Is the CCSD density matrix that of any state? Tetrachloromethane (CCl₄) with C–Cl at 2.6 Å, (8e, 8o)

The model geometry is Td, with these bond lengths in Å: each C–Cl 1.77. From there C–Cl1, C–Cl2, C–Cl3 and C–Cl4 are set to 2.6 Å, the pieces moving rigidly. H is the Coulomb Hamiltonian of 8 electrons in the 8 natural orbitals of a ¹A₁ CASSCF/6-31G solution, with 33 inner orbitals (13 a₁, 4 a₂, 8 b₁, 8 b₂) kept full. This finite model is defined by its integrals in double precision, and its lower bounds say nothing about the continuum.

Orbitals (C2v labels; main atomic weights):
1 (a₁): on C; C 2s 87%, Cl 3p 12%
2 (a₁): σ(C–Cl); Cl 3p 69%, C 2p 31%
3 (b₁): σ(C–Cl1, C–Cl2); Cl1/Cl2 3p 69%, C 2p 31%
4 (b₂): σ(C–Cl3, C–Cl4); Cl3/Cl4 3p 69%, C 2p 31%
5 (a₁): σ*(C–Cl); Cl 3p 88%, C 2s 12%
6 (a₁): σ*(C–Cl); C 2p 68%, Cl 3p 32%
7 (b₁): σ*(C–Cl1, C–Cl2); C 2p 68%, Cl1/Cl2 3p 31%
8 (b₂): σ*(C–Cl3, C–Cl4); C 2p 68%, Cl3/Cl4 3p 31%

The determinant Φ with occupations |22220000⟩ lies at −1875.2560 hartree. E is H's lowest singlet eigenvalue, in millihartree (mEh) from there, and −E will be called the correlation energy. Which positivity conditions do the CCSD moments break, and does that take the CCSD energy below E?

Energy bounds are rounded outwards (lower ones down, upper ones up), and the Hartree–Fock, MP2, CCSD and CCSD(T) energies towards E. The bounds' gaps, and the percentages that follow, come from the printed numbers.

⟨H⟩ is linear in the one- and two-electron density matrices (the moments), so its minimum under conditions that every state obeys is a lower bound, here certified in interval arithmetic. The minimizing moments are called the optimum. With annihilators a, occupations n = a†a and their total N, ⟨B†B⟩ ≥ 0 for any linear combination B of monomials aa (D), a†a† (Q) or a†a (G). For aaa (T1) or a†aa (T2), the three-electron terms cancel in ⟨B†B + BB†⟩ ≥ 0. The moments are spin-invariant, and obey the sum rules ⟨X(N − 8)⟩ = ⟨XS_z⟩ = 0 for X = 1 or a†a.

Full CI (492 ¹A₁ functions) gives a state Ψ with the leading weights |22220000⟩ 0.492, |21121010⟩ 0.048, |21211001⟩ 0.048, |20222000⟩ 0.033, |22022000⟩ 0.033, |22202000⟩ 0.033. Another singlet lies only about 56 mEh higher, so an optimum may resemble a mixture of states more than Ψ. Ψ proves E ≤ −281.87 and is numerically exact, so a lower bound's gap to that is its own slack. MP2, CCSD (iterated from the CISD amplitudes) and CCSD(T) are floating-point values for the same H, on the restricted Hartree–Fock solution that Φ relaxes to. Its HOMO–LUMO gap is 0.24 hartree. In mEh from Φ, it lies at −1.51, MP2 at −181.78, CCSD at −242.43 and CCSD(T) at −271.70.

The CCSD moments are symmetrized matrix elements between its left (Λ) and right states. They obey the sum rules and give its energy, but since the two states differ, squares need not be positive. Like the optima, they are uncertified. In this selection, n with no arrow counts both spins, and S is an orbital's spin.
rounded mean of | Ψ | CCSD | DQG+T1+T2 | DQG
n₁ | 1.919 | 1.927 | 1.901 | 1.816
n₂, n₃, n₄ | 1.612 | 1.737 | 1.595 | 1.625
n₅ | 0.540 | 0.390 | 0.551 | 0.548
n₆, n₇, n₈ | 0.235 | 0.158 | 0.254 | 0.253
a†₇↑a†₇↓a₃↓a₃↑ | −0.155 | −0.143 | −0.159 | −0.199
a†₅↑a†₅↓a₂↓a₂↑ | −0.154 | −0.151 | −0.147 | −0.180
a†₆↑a†₆↓a₂↓a₂↑ | −0.100 | −0.083 | −0.113 | −0.168
S₂·S₃ | −0.062 | −0.057 | −0.064 | −0.065
S₅·S₆ | −0.053 | −0.048 | −0.058 | −0.043

An eigenvalue is the least value of a condition's mean square over B with coefficients of norm 1. For the CCSD moments:
condition | eigenvalue | its operator B
D | −0.0027 | 0.55 a₆↓a₆↑ + 0.55 a₇↓a₇↑ + 0.55 a₈↓a₈↑ − 0.22 a₅↓a₅↑ + 0.10 a₁↓a₁↑ + …
Q | −0.00087 | 0.70 a†₁↑a†₃↓ − 0.70 a†₁↓a†₃↑ + …
G | −0.0023 | 0.44 a†₂↑a₈↑ + 0.44 a†₂↓a₈↓ + 0.44 a†₄↑a₆↑ + 0.44 a†₄↓a₆↓ − 0.28 a†₁↑a₈↑ + …
T1 | −0.00042 | 0.41 a₇↑a₃↓a₃↑ + 0.39 a₇↑a₂↑a₁↓ − 0.39 a₆↑a₃↑a₁↓ − 0.35 a₇↑a₁↓a₁↑ − 0.30 a₇↑a₂↓a₁↑ + …
T2 | −0.013 | 0.36 n₅↓a₅↑ + 0.30 n₆↓a₅↑ + 0.30 n₇↓a₅↑ + 0.30 n₈↓a₅↑ + 0.15 n₆↑a₅↑ + …

CCSD violates D, for example on orbitals 3 [σ(C–Cl1, C–Cl2)], 4 [σ(C–Cl3, C–Cl4)], 7 [σ*(C–Cl1, C–Cl2)] and 8 [σ*(C–Cl3, C–Cl4)]. Take B₁ = a₄↑a₃↑ and B₂ = a₈↑a₇↑.
rounded mean of | Ψ | CCSD
B₁†B₁ = n₃↑n₄↑ | 0.64693 | 0.73692
B₂†B₂ = n₇↑n₈↑ | 0.01403 | 0.00024
B₁†B₂ = a†₃↑a†₄↑a₈↑a₇↑ | 0.01481 | 0.01752
In the last column the cross term's size exceeds the Cauchy–Schwarz limit √(0.73692×0.00024) = 0.01330. For B = B₁ − 30B₂, ⟨B†B⟩ = 0.73692 + 900×0.00024 − 60×0.01752 = −0.09828, against 12.38533 in Ψ.

CCSD violates Q, for example on orbitals 3 [σ(C–Cl1, C–Cl2)], 4 [σ(C–Cl3, C–Cl4)], 7 [σ*(C–Cl1, C–Cl2)] and 8 [σ*(C–Cl3, C–Cl4)]. Take B₁ = a†₇↑a†₈↑ and B₂ = a†₃↑a†₄↑.
rounded mean of | Ψ | CCSD
B₁†B₁ = (1−n₇↑)(1−n₈↑) = 1 − n₇↑ − n₈↑ + n₇↑n₈↑ | 0.77879 | 0.84253
B₂†B₂ = (1−n₃↑)(1−n₄↑) = 1 − n₃↑ − n₄↑ + n₃↑n₄↑ | 0.03511 | 0.00018
B₁†B₂ = a₈↑a₇↑a†₃↑a†₄↑ = a†₃↑a†₄↑a₈↑a₇↑ | 0.01481 | 0.01752
In the last column the cross term's size exceeds the Cauchy–Schwarz limit √(0.84253×0.00018) = 0.01231. For B = B₁ − 34B₂, ⟨B†B⟩ = 0.84253 + 1156×0.00018 − 68×0.01752 = −0.14075, against 40.35887 in Ψ.

CCSD violates G, for example on orbitals 3 [σ(C–Cl1, C–Cl2)], 4 [σ(C–Cl3, C–Cl4)], 7 [σ*(C–Cl1, C–Cl2)] and 8 [σ*(C–Cl3, C–Cl4)]. Take B₁ = a†₇↑a₄↑ and B₂ = a†₃↑a₈↑.
rounded mean of | Ψ | CCSD
B₁†B₁ = n₄↑(1−n₇↑) = n₄↑ − n₄↑n₇↑ | 0.71487 | 0.78975
B₂†B₂ = (1−n₃↑)n₈↑ = n₈↑ − n₃↑n₈↑ | 0.02658 | 0.00024
B₁†B₂ = a†₄↑a₇↑a†₃↑a₈↑ = −a†₃↑a†₄↑a₈↑a₇↑ | −0.01481 | −0.01752
In the last column the cross term's size exceeds the Cauchy–Schwarz limit √(0.78975×0.00024) = 0.01377. For B = B₁ + 33B₂, ⟨B†B⟩ = 0.78975 + 1089×0.00024 − 66×0.01752 = −0.10521, against 28.68303 in Ψ.

The lower bounds L are:
conditions | L | gap over −E | seconds
DQ | −1912.10 | 578% | 0.2
DQG | −337.06 | 20% | 0.3
DQG+T1 | −308.95 | 9.6% | 0.6
DQG+T1+T2 | −290.24 | 3.0% | 3.3
Each comes with an identity ⟨H⟩ − L = a sum of squares, which holds for any moments that obey the sum rules. Split by condition, the certificates found give, in mEh:
certificate | moments | D | Q | G | T1 | T2 | rounding | ⟨H⟩ − L
DQ | Ψ | 875.40 | 754.82 | – | – | – | 0.01 | 1630.23
DQ | CCSD | 883.36 | 786.31 | – | – | – | 0.00 | 1669.67
DQG | Ψ | 10.61 | 11.74 | 32.83 | – | – | 0.01 | 55.19
DQG | CCSD | 15.36 | 18.76 | 60.51 | – | – | 0.00 | 94.63
DQG+T1 | Ψ | 0.51 | 3.34 | 11.38 | 11.84 | – | 0.01 | 27.08
DQG+T1 | CCSD | 0.75 | 10.14 | 33.18 | 22.46 | – | −0.01 | 66.52
DQG+T1+T2 | Ψ | 0.83 | 0.76 | 1.12 | 0.34 | 5.32 | 0.00 | 8.37
DQG+T1+T2 | CCSD | 3.47 | 5.46 | 9.38 | 2.33 | 27.18 | −0.01 | 47.81

CCSD is at least 39.44 mEh above E (about 14% of −E), although no state has its moments. CCSD(T) is at least 10.17 mEh above E (about 3.6% of −E). MP2 is at least 100.09 mEh above E (about 36% of −E).